The third Pᵉ level of four bosons on a centre of charge 18, by projecting the repulsion

Four identical spinless bosons of unit mass and charge −1 move around a fixed charge Z = 18. In the continuum and in atomic units, H = Σᵢ(pᵢ²/2 − 18/rᵢ) + Σᵢ<ⱼ 1/rᵢⱼ. The sector Pᵉ has L = 1 and even parity, with multiplets at E₁ ≤ E₂ ≤ …. Enclose E₃.

Bounds and ranges are rounded outwards (lower ends down, upper ends up), with the blocks' levels rounded down. The shares kept and each step's gap come from the printed numbers.

Without repulsion the orbitals lie at −162/n², and Pᵉ begins with 1s²2p3p at −382.5; 1s²2p4p at −374.625; 1s²2p5p at −370.98; 1s²2p6p at −369. So E₃ ≥ −370.98. As Z → ∞ the third level becomes 1s²2p5p. The hydrogenic Slater integrals of 1s²2p5p, in units of Z, are F⁰ = 5/8 for 1s²; F⁰ = 59/243, G¹ = 112/2187 for 1s2p; F⁰ = 0.03949, G¹ = 0.002787 for 1s5p; F⁰ = 0.03648, F² = 0.004795, G⁰ = 0.001446, G² = 0.001906 for 2p5p.

For a projector P on pair functions, Cauchy–Schwarz gives 1/r₁₂ ≥ P(P r₁₂ P)⁻¹P (Bazley). With a single function this replaces ⟨1/r₁₂⟩ by 1/⟨r₁₂⟩. At Z = 18 the six pairs of 1s²2p5p Pᵉ are:
pair | number | ⟨1/r₁₂⟩ | ⟨r₁₂⟩ | share kept
1s² S | 1 | F⁰ = 11.25 | 0.1215 | 73%
1s2p P° | 2 | F⁰ + G¹/3 = 4.678 | 0.2838 | 75%
1s5p P° | 2 | F⁰ + G¹/3 = 0.7275 | 2.030 | 68%
2p5p Pᵉ | 1 | F⁰ − F²/5 − G⁰ + G²/5 = 0.6202 | 2.053 | 79%
Summed over pairs, that keeps 16.7 of a repulsion of 22.7.

Let P cover all pairs from 1s, 2p–5p, so that a boson outside this set feels no repulsion. Lower all omitted orbitals of each l to the first of them, written for instance ≥6p (Fox). This comparison Hamiltonian splits into blocks. The inner block, with all four in the set, has 66 states, starting at −362.169, −356.227 and −353.520. The others have infinitely degenerate levels. Here are the lowest few, one for each symmetry of the core, which is named by its largest component:
1s²2p P° + ≥6p: −348.737 − 162/36 ≥ −353.237
1s² S + ≥3d, ≥3d: −315.716 − 162/9 − 162/9 ≥ −351.716
No such block undercuts −353.520, so E₃ ≥ −353.520.

Next we add hydrogenic shells or compact orbitals r^(l+j) exp(−36r), j = 0, 1, …, whose one-boson levels are also replaced by lower bounds. Compact (1,1) means one s and one p in all. At each step E₃ lies above the lesser of the two block columns, and below full CI in the same orbitals, all verified in interval arithmetic. Gaps are relative to 21.839, the best CI energy's rise above −370.98, and times leave out the integrals and the other moves.
step | added | states | inner block's third level | lowest other block | CI | gap | seconds | other moves tried, and their gaps
1 | 1s, 2p–5p | 66 | −353.520 | P° + ≥6p at −353.237 | −347.985 | 25% | 0.2 | –
2 | compact (1,1) | 180 | −351.154 | P° + ≥6p at −350.875 | −348.096 | 14% | 0.1 | 6p: 22%
3 | compact (2,2,1) | 564 | −350.304 | P° + ≥6p at −350.037 | −348.265 | 9.3% | 0.2 | 6p: 10%
4 | 6p | 931 | −350.251 | S + ≥3d, ≥3d at −349.293 | −348.973 | 5.9% | 0.4 | compact (3,3,2,1): 7.0%; 3d: 9.2%
5 | compact (3,3,2,1) | 2898 | −349.868 | S + ≥3d, ≥3d at −349.174 | −349.049 | 3.8% | 0.6 | 7p: 5.6%; 3d: 5.8%
6 | compact (5,4,3,2) | 8148 | −349.695 | S + ≥3d, ≥3d at −349.115 | −349.094 | 2.8% | 1.6 | 7p: 3.5%; 3d: 3.7%
7 | compact (7,6,5,4,3) | 53844 | −349.510 | S + ≥3d, ≥3d at −349.051 | −349.141 | 1.7% | 14 | 7p: 2.5%; 3d: 2.7%
Thus −349.510 ≤ E₃ ≤ −349.141, from step 7.

These diagnostics are uncertified, and use unrounded values. The last CI state's repulsion of 20.9 comes mainly from the pair symmetries below. The fourth column is the share that the projection misses in each step's own CI state. The last is how far the third inner level, whichever state that then is, falls if this symmetry's repulsion is dropped.
symmetry | pairs | repulsion | missed at steps 1–7 | fall
S | 1.00 | 10.9 | 26%, 6.5%, 3.3%, 3.3%, 2.4%, 1.9%, 1.3% | 11.0
P° | 4.00 | 9.41 | 22%, 14%, 7.3%, 4.5%, 2.2%, 1.4%, 0.70% | 9.94
Pᵉ | 1.00 | 0.518 | 21%, 19%, 16%, 3.4%, 2.8%, 2.4%, 1.6% | 0.539
In all 0.22 is missed, 66% of it in S pairs, against a last gap of 0.369. Traces aside, the CI state (in brackets, the inner block's) has 2.000 (2.000) s and 2.000 (2.000) p bosons, and in unscreened orbitals it includes 65% (77%) 1s²2p5p, 26% (12%) 1s²2p6p, 5.8% (4.8%) 1s²2p4p and 0.96% (0.68%) 1s²2p3p.

A core with L = 0 and even parity can't couple with a free boson to Pᵉ. The Pᵉ continuum starts at the lowest P° level of three bosons, which a separate calculation puts in [−344.65, −344.64]. So E₃ is bound by 4.49 to 4.87. Step 7's other eigenvalues put E₁ in [−357.828, −357.498] and E₂ in [−352.108, −351.769]. With the inner block's next level in place of its third, the lower bound on E₄ first clears −349.141 at step 6, with −349.115, and reaches −349.051 at step 7, which proves E₄ − E₃ ≥ 0.090.

Beyond first order, Δ = E₃ + (229/200)Z² − 1.26003Z lies in [−1.211, −0.841]. Projection and CI at other charges give:
Z = 6 (1s, 2p–9p, 3d–4d, 4f + 25 compact): E₃ in [−34.618, −34.560], Δ in [−0.959, −0.900]
Z = 10 (1s, 2p–7p, 3d + 25 compact): E₃ in [−102.928, −102.800], Δ in [−1.029, −0.900]